From DQG towards DQG+T1+T2, one inequality at a time: 2H-1,2,3-triazole (C₂H₃N₃), (6e, 5o)

The model geometry is planar C2v, with these bond lengths in Å: C1–C2 1.40; C1–N3, C2–N1 1.32; N1–N2, N2–N3 1.31; C1–H1, C2–H2 1.07; N2–H3 1.01. Angles: N3–N2–N1 115°, H2–C2–N1 122°. H is the Coulomb Hamiltonian of 6 electrons in the 5 natural orbitals of a ¹A₁ CASSCF/cc-pVDZ solution, with 15 inner orbitals (9 a₁, 6 b₂) kept full. This finite model is defined by its integrals in double precision, and its lower bounds say nothing about the continuum.

Orbitals (C2v labels; main atomic weights):
1 (b₁): π(N–N); N2 2p 71%, N1/N3 2p 28%
2 (b₁): π(C1–C2); C 2p 82%, N1/N3 2p 11%
3 (a₂): π(C–N); N1/N3 2p 76%, C 2p 23%
4 (b₁): π*(C–N, N–N); N1/N3 2p 60%, N2 2p 22%
5 (a₂): π*(C–C, C–N); C 2p 76%, N1/N3 2p 23%

The determinant Φ with occupations |22200⟩ lies at −240.7991 hartree. E is H's lowest singlet eigenvalue, in millihartree (mEh) from there, and −E will be called the correlation energy. Starting from the DQG lower bound, how much does each short violated inequality of type T1 or T2 buy?

Energy bounds are rounded outwards (lower ones down, upper ones up). The gaps and percentages that follow come from the printed numbers.

⟨H⟩ is linear in the one- and two-electron density matrices (the moments), so its minimum under conditions that every state obeys is a lower bound, here certified in interval arithmetic. The minimizing moments are called the optimum. With annihilators a, occupations n = a†a and their total N, ⟨B†B⟩ ≥ 0 for any linear combination B of monomials aa (D), a†a† (Q) or a†a (G). For aaa (T1) or a†aa (T2), the three-electron terms cancel in ⟨B†B + BB†⟩ ≥ 0. The moments are spin-invariant, and obey the sum rules ⟨X(N − 6)⟩ = ⟨XS_z⟩ = 0 for X = 1 or a†a.

Full CI (28 ¹A₁ functions) gives a state Ψ with the leading weights |22200⟩ 0.926, |22020⟩ 0.025, |21111⟩ 0.021, |20202⟩ 0.011, |12111⟩ 0.0048, |02220⟩ 0.0042 and occupations 1.986, 1.950, 1.914, 0.093, 0.056. Ψ proves E ≤ −60.3951 and is numerically exact, so a lower bound's gap to that is its own slack. DQG gives E ≥ −64.20, a gap of 6.3% of the correlation energy, and DQG+T1+T2 gives E ≥ −60.4197 (0.041%, in 0.4 s). Each step below finds a few monomials that expose a violation in the last optimum, imposes the condition on all their combinations (a small block of its matrix), and minimizes again. Progress is given as a share of the way from DQG to DQG+T1+T2. Moments are uncertified, and those of the DQG optimum include the occupations 1.982, 1.943, 1.910, 0.102, 0.064.

Step 1. The optimum violates T2 on orbitals 2 [π(C1–C2)], 4 [π*(C–N, N–N)] and 5 [π*(C–C, C–N)]. Take B₁ = a†₅↓a₅↑a₄↑ and B₂ = a†₂↓a₄↑a₂↑ (braces are anticommutators).
rounded mean of | Ψ | DQG
{B₁†, B₁} = n₄↑n₅↑(1−n₅↓) + (1−n₄↑)(1−n₅↑)n₅↓ = n₅↓ + n₄↑n₅↑ − n₄↑n₅↓ − n₅↑n₅↓ | 0.0059 | 0.0063
{B₂†, B₂} = n₂↑(1−n₂↓)n₄↑ + (1−n₂↑)n₂↓(1−n₄↑) | 0.0027 | 0.0000
{B₁†, B₂} = −[n₄↑ + (1−n₄↑)]a†₂↓a†₅↑a₅↓a₂↑ = −a†₂↓a†₅↑a₅↓a₂↑ | −0.0034 | −0.0045
In the last column B₂ has a mean square of about zero, which by Cauchy–Schwarz leaves no room for such a cross term. For B = B₁ + 2B₂, ⟨B†B + BB†⟩ = 0.0063 + 4×0.0000 − 4×0.0045 = −0.0117, against 0.0031 in Ψ. Then E ≥ −63.99, up by 0.21, and 5.6% of the way.

Step 2. The optimum violates T2 on orbitals 2 [π(C1–C2)], 3 [π(C–N)] and 4 [π*(C–N, N–N)]. Take B₁ = a†₃↓a₄↑a₂↑ and B₂ = a†₂↓a₄↑a₃↑.
rounded mean of | Ψ | after step 1
{B₁†, B₁} = n₂↑(1−n₃↓)n₄↑ + (1−n₂↑)n₃↓(1−n₄↑) = n₃↓ − n₂↑n₃↓ + n₂↑n₄↑ − n₃↓n₄↑ | 0.0365 | 0.0375
{B₂†, B₂} = (1−n₂↓)n₃↑n₄↑ + n₂↓(1−n₃↑)(1−n₄↑) | 0.0063 | 0.0040
{B₁†, B₂} = −[n₄↑ + (1−n₄↑)]a†₂↑a†₂↓a₃↓a₃↑ = −a†₂↑a†₂↓a₃↓a₃↑ | −0.0136 | −0.0163
In the last column the cross term's size exceeds the Cauchy–Schwarz limit √(0.0375×0.0040) = 0.0122. For B = B₁ + 2B₂, ⟨B†B + BB†⟩ = 0.0375 + 4×0.0040 − 4×0.0163 = −0.0117, against 0.0073 in Ψ. Then E ≥ −63.78, up by 0.21, and 11% of the way.

Step 3. The optimum violates T2 on orbitals 1 [π(N–N)], 2 [π(C1–C2)], 3 [π(C–N)], 4 [π*(C–N, N–N)] and 5 [π*(C–C, C–N)]. Take B₁ = a†₄↓a₂↑a₁↑, B₂ = a†₃↓a₅↑a₂↑ and B₃ = a†₂↓a₄↑a₂↑.
rounded mean of | Ψ | after step 2
{B₁†, B₁} = n₁↑n₂↑(1−n₄↓) + (1−n₁↑)(1−n₂↑)n₄↓ = n₄↓ + n₁↑n₂↑ − n₁↑n₄↓ − n₂↑n₄↓ | 0.9326 | 0.9316
{B₂†, B₂} = n₂↑(1−n₃↓)n₅↑ + (1−n₂↑)n₃↓(1−n₅↑) | 0.0076 | 0.0070
{B₃†, B₃} = n₂↑(1−n₂↓)n₄↑ + (1−n₂↑)n₂↓(1−n₄↑) | 0.0027 | 0.0017
{B₁†, B₂} = −[n₂↑ + (1−n₂↑)]a†₁↑a†₃↓a₅↑a₄↓ = −a†₁↑a†₃↓a₅↑a₄↓ | −0.0385 | −0.0433
{B₁†, B₃} = [n₂↑ + (1−n₂↑)]a†₁↑a†₂↓a₄↓a₄↑ = a†₁↑a†₂↓a₄↓a₄↑ | 0.0164 | 0.0279
{B₂†, B₃} = −[n₂↑ + (1−n₂↑)]a†₂↓a†₅↑a₄↑a₃↓ = −a†₂↓a†₅↑a₄↑a₃↓ | 0.0029 | 0.0033
For B = B₁ + 7B₂ − 11B₃, the last column gives ⟨B†B + BB†⟩ = 0.9316 + 49×0.0070 + 121×0.0017 − 14×0.0433 − 22×0.0279 − 154×0.0033 = −0.2479, against 0.2853 in Ψ. Then E ≥ −63.41, up by 0.37, and 21% of the way.

Step 4. The optimum violates T2 on orbitals 2 [π(C1–C2)], 3 [π(C–N)] and 4 [π*(C–N, N–N)]. Take B₁ = a†₄↓a₃↑a₂↑, B₂ = a†₃↓a₄↑a₂↑ and B₃ = a†₂↓a₄↑a₃↑.
rounded mean of | Ψ | after step 3
{B₁†, B₁} = n₂↑n₃↑(1−n₄↓) + (1−n₂↑)(1−n₃↑)n₄↓ = n₄↓ + n₂↑n₃↑ − n₂↑n₄↓ − n₃↑n₄↓ | 0.9277 | 0.9267
{B₂†, B₂} = n₂↑(1−n₃↓)n₄↑ + (1−n₂↑)n₃↓(1−n₄↑) | 0.0365 | 0.0378
{B₃†, B₃} = (1−n₂↓)n₃↑n₄↑ + n₂↓(1−n₃↑)(1−n₄↑) | 0.0063 | 0.0071
{B₁†, B₂} = −[n₂↑ + (1−n₂↑)]a†₃↑a†₃↓a₄↓a₄↑ = −a†₃↑a†₃↓a₄↓a₄↑ | 0.1567 | 0.1629
{B₁†, B₃} = [n₃↑ + (1−n₃↑)]a†₂↑a†₂↓a₄↓a₄↑ = a†₂↑a†₂↓a₄↓a₄↑ | −0.0470 | −0.0535
{B₂†, B₃} = −[n₄↑ + (1−n₄↑)]a†₂↑a†₂↓a₃↓a₃↑ = −a†₂↑a†₂↓a₃↓a₃↑ | −0.0136 | −0.0163
For B = B₁ − 8B₂ − 11B₃, the last column gives ⟨B†B + BB†⟩ = 0.9267 + 64×0.0378 + 121×0.0071 − 16×0.1629 + 22×0.0535 − 176×0.0163 = −0.0932, against 0.1592 in Ψ. Then E ≥ −63.32, up by 0.09, and 23% of the way.

Step 5. The optimum violates T2 on orbitals 2 [π(C1–C2)], 3 [π(C–N)], 4 [π*(C–N, N–N)] and 5 [π*(C–C, C–N)]. Take B₁ = a†₄↓a₅↑a₂↑ and B₂ = a†₂↓a₃↑a₂↑.
rounded mean of | Ψ | after step 4
{B₁†, B₁} = n₂↑(1−n₄↓)n₅↑ + (1−n₂↑)n₄↓(1−n₅↑) = n₄↓ − n₂↑n₄↓ + n₂↑n₅↑ − n₄↓n₅↑ | 0.0065 | 0.0074
{B₂†, B₂} = n₂↑(1−n₂↓)n₃↑ + (1−n₂↑)n₂↓(1−n₃↑) | 0.0052 | 0.0045
{B₁†, B₂} = [n₂↑ + (1−n₂↑)]a†₂↓a†₅↑a₄↓a₃↑ = a†₂↓a†₅↑a₄↓a₃↑ | −0.0056 | −0.0065
In the last column the cross term's size exceeds the Cauchy–Schwarz limit √(0.0074×0.0045) = 0.0058. For B = B₁ + B₂, ⟨B†B + BB†⟩ = 0.0074 + 0.0045 − 2×0.0065 = −0.0011, against 0.0005 in Ψ. Then E ≥ −63.30, up by 0.02, and 24% of the way.

Step 6. The optimum violates T2 on orbitals 2 [π(C1–C2)], 3 [π(C–N)], 4 [π*(C–N, N–N)] and 5 [π*(C–C, C–N)]. Take B₁ = a†₅↓a₄↑a₂↑, B₂ = a†₃↓a₄↑a₂↑, B₃ = a†₄↓a₅↑a₂↑ and B₄ = a†₄↓a₅↑a₄↑.
rounded mean of | Ψ | after step 5
{B₁†, B₁} = n₂↑n₄↑(1−n₅↓) + (1−n₂↑)(1−n₄↑)n₅↓ = n₅↓ + n₂↑n₄↑ − n₂↑n₅↓ − n₄↑n₅↓ | 0.0411 | 0.0423
{B₂†, B₂} = n₂↑(1−n₃↓)n₄↑ + (1−n₂↑)n₃↓(1−n₄↑) | 0.0365 | 0.0382
{B₃†, B₃} = n₂↑(1−n₄↓)n₅↑ + (1−n₂↑)n₄↓(1−n₅↑) | 0.0065 | 0.0076
{B₄†, B₄} = n₄↑(1−n₄↓)n₅↑ + (1−n₄↑)n₄↓(1−n₅↑) | 0.0059 | 0.0054
{B₁†, B₂} = −[n₂↑n₄↑ − (1−n₂↑)(1−n₄↑)]a†₃↓a₅↓ = (1 − n₂↑ − n₄↑)a†₃↓a₅↓ | 0.0001 | −0.0001
{B₁†, B₃} = −[n₂↑ + (1−n₂↑)]a†₄↑a†₄↓a₅↓a₅↑ = −a†₄↑a†₄↓a₅↓a₅↑ | −0.0145 | −0.0152
{B₁†, B₄} = [n₄↑ + (1−n₄↑)]a†₂↑a†₄↓a₅↓a₅↑ = a†₂↑a†₄↓a₅↓a₅↑ | 0.0004 | −0.0020
{B₂†, B₃} = [n₂↑ + (1−n₂↑)]a†₄↑a†₄↓a₅↑a₃↓ = a†₄↑a†₄↓a₅↑a₃↓ | 0.0003 | −0.0018
{B₂†, B₄} = −[n₄↑ + (1−n₄↑)]a†₂↑a†₄↓a₅↑a₃↓ = −a†₂↑a†₄↓a₅↑a₃↓ | −0.0129 | −0.0121
{B₃†, B₄} = [(1−n₄↓)n₅↑ − n₄↓(1−n₅↑)]a†₂↑a₄↑ = −(n₄↓ − n₅↑)a†₂↑a₄↑ | −0.0001 | −0.0023
For B = B₁ + B₂ + 2B₃ + 2B₄, the last column gives ⟨B†B + BB†⟩ = 0.0423 + 0.0382 + 4×0.0076 + 4×0.0054 − 2×0.0001 − 4×0.0152 − 4×0.0020 − 4×0.0018 − 4×0.0121 − 8×0.0023 = −0.0105, against 0.0198 in Ψ. Then E ≥ −63.19, up by 0.11, and 27% of the way.

Step 7. The optimum violates T1 on orbitals 1 [π(N–N)], 2 [π(C1–C2)], 3 [π(C–N)], 4 [π*(C–N, N–N)] and 5 [π*(C–C, C–N)]. Take B₁ = a₄↑a₂↓a₁↑, B₂ = a₅↓a₃↑a₂↑ and B₃ = a₅↑a₃↑a₂↓, with {B₁†, B₂} = 0.
rounded mean of | Ψ | after step 6
{B₁†, B₁} = n₁↑n₂↓n₄↑ + (1−n₁↑)(1−n₂↓)(1−n₄↑) = 1 − n₁↑ − n₂↓ − n₄↑ + n₁↑n₂↓ + n₁↑n₄↑ + n₂↓n₄↑ | 0.0368 | 0.0371
{B₂†, B₂} = n₂↑n₃↑n₅↓ + (1−n₂↑)(1−n₃↑)(1−n₅↓) | 0.0057 | 0.0052
{B₃†, B₃} = n₂↓n₃↑n₅↑ + (1−n₂↓)(1−n₃↑)(1−n₅↑) | 0.0040 | 0.0033
{B₁†, B₃} = −[n₂↓ + (1−n₂↓)]a†₁↑a†₄↑a₅↑a₃↑ = −a†₁↑a†₄↑a₅↑a₃↑ | 0.0066 | 0.0079
{B₂†, B₃} = [n₃↑ + (1−n₃↑)]a†₂↑a†₅↓a₅↑a₂↓ = a†₂↑a†₅↓a₅↑a₂↓ | 0.0034 | 0.0037
For B = B₁ + 3B₂ − 4B₃, the last column gives ⟨B†B + BB†⟩ = 0.0371 + 9×0.0052 + 16×0.0033 − 8×0.0079 − 24×0.0037 = −0.0153, against 0.0177 in Ψ. Then E ≥ −63.15, up by 0.04, and 28% of the way.

Step 8. The optimum violates T2 on orbitals 2 [π(C1–C2)], 3 [π(C–N)], 4 [π*(C–N, N–N)] and 5 [π*(C–C, C–N)]. Take B₁ = a†₅↓a₄↑a₂↑, B₂ = a†₄↓a₄↑a₃↑, B₃ = a†₂↓a₄↑a₃↑ and B₄ = a†₄↓a₅↑a₄↑.
rounded mean of | Ψ | after step 7
{B₁†, B₁} = n₂↑n₄↑(1−n₅↓) + (1−n₂↑)(1−n₄↑)n₅↓ = n₅↓ + n₂↑n₄↑ − n₂↑n₅↓ − n₄↑n₅↓ | 0.0411 | 0.0428
{B₂†, B₂} = n₃↑n₄↑(1−n₄↓) + (1−n₃↑)(1−n₄↑)n₄↓ | 0.0145 | 0.0127
{B₃†, B₃} = (1−n₂↓)n₃↑n₄↑ + n₂↓(1−n₃↑)(1−n₄↑) | 0.0063 | 0.0068
{B₄†, B₄} = n₄↑(1−n₄↓)n₅↑ + (1−n₄↑)n₄↓(1−n₅↑) | 0.0059 | 0.0064
{B₁†, B₂} = −[n₄↑ + (1−n₄↑)]a†₂↑a†₄↓a₅↓a₃↑ = −a†₂↑a†₄↓a₅↓a₃↑ | 0.0220 | 0.0217
{B₁†, B₃} = −[n₄↑ + (1−n₄↑)]a†₂↑a†₂↓a₅↓a₃↑ = −a†₂↑a†₂↓a₅↓a₃↑ | −0.0003 | 0.0006
{B₁†, B₄} = [n₄↑ + (1−n₄↑)]a†₂↑a†₄↓a₅↓a₅↑ = a†₂↑a†₄↓a₅↓a₅↑ | 0.0004 | −0.0015
{B₂†, B₃} = −[n₃↑n₄↑ − (1−n₃↑)(1−n₄↑)]a†₂↓a₄↓ = (1 − n₃↑ − n₄↑)a†₂↓a₄↓ | −0.0004 | 0.0002
{B₂†, B₄} = −[n₄↑(1−n₄↓) − (1−n₄↑)n₄↓]a†₃↑a₅↑ = −(n₄↑ − n₄↓)a†₃↑a₅↑ | 0.0002 | 0.0014
{B₃†, B₄} = −[n₄↑ + (1−n₄↑)]a†₃↑a†₄↓a₅↑a₂↓ = −a†₃↑a†₄↓a₅↑a₂↓ | 0.0056 | 0.0065
For B = B₁ − 2B₂ − 2B₃ + 2B₄, the last column gives ⟨B†B + BB†⟩ = 0.0428 + 4×0.0127 + 4×0.0068 + 4×0.0064 − 4×0.0217 − 4×0.0006 − 4×0.0015 + 8×0.0002 − 8×0.0014 − 8×0.0065 = −0.0104, against 0.0131 in Ψ. Then E ≥ −63.00, up by 0.15, and 32% of the way.

Some later steps, taken in the same way:
step | type | the block's lowest eigenvalue | E ≥ | of the way | gap over −E
10 | T2 | −0.00029 | −62.95 | 33% | 4.2%
15 | T2 | −0.00038 | −62.82 | 37% | 4.0%
20 | T2 | −0.00019 | −62.76 | 38% | 3.9%
27 | T2 | −0.000008 | −62.70 | 40% | 3.8%

At step 10, withdrawing the block of step 1, 2, 3, 4, 5, 6, 7 or 8 would cost under 0.01, under 0.01, 0.32, 0.11, under 0.01, under 0.01, 0.01 or 0.16 mEh. After step 27 the search finds nothing more to add. After step 27, the whole matrices still have an eigenvalue of −0.0029 in T1 and −0.0046 in T2.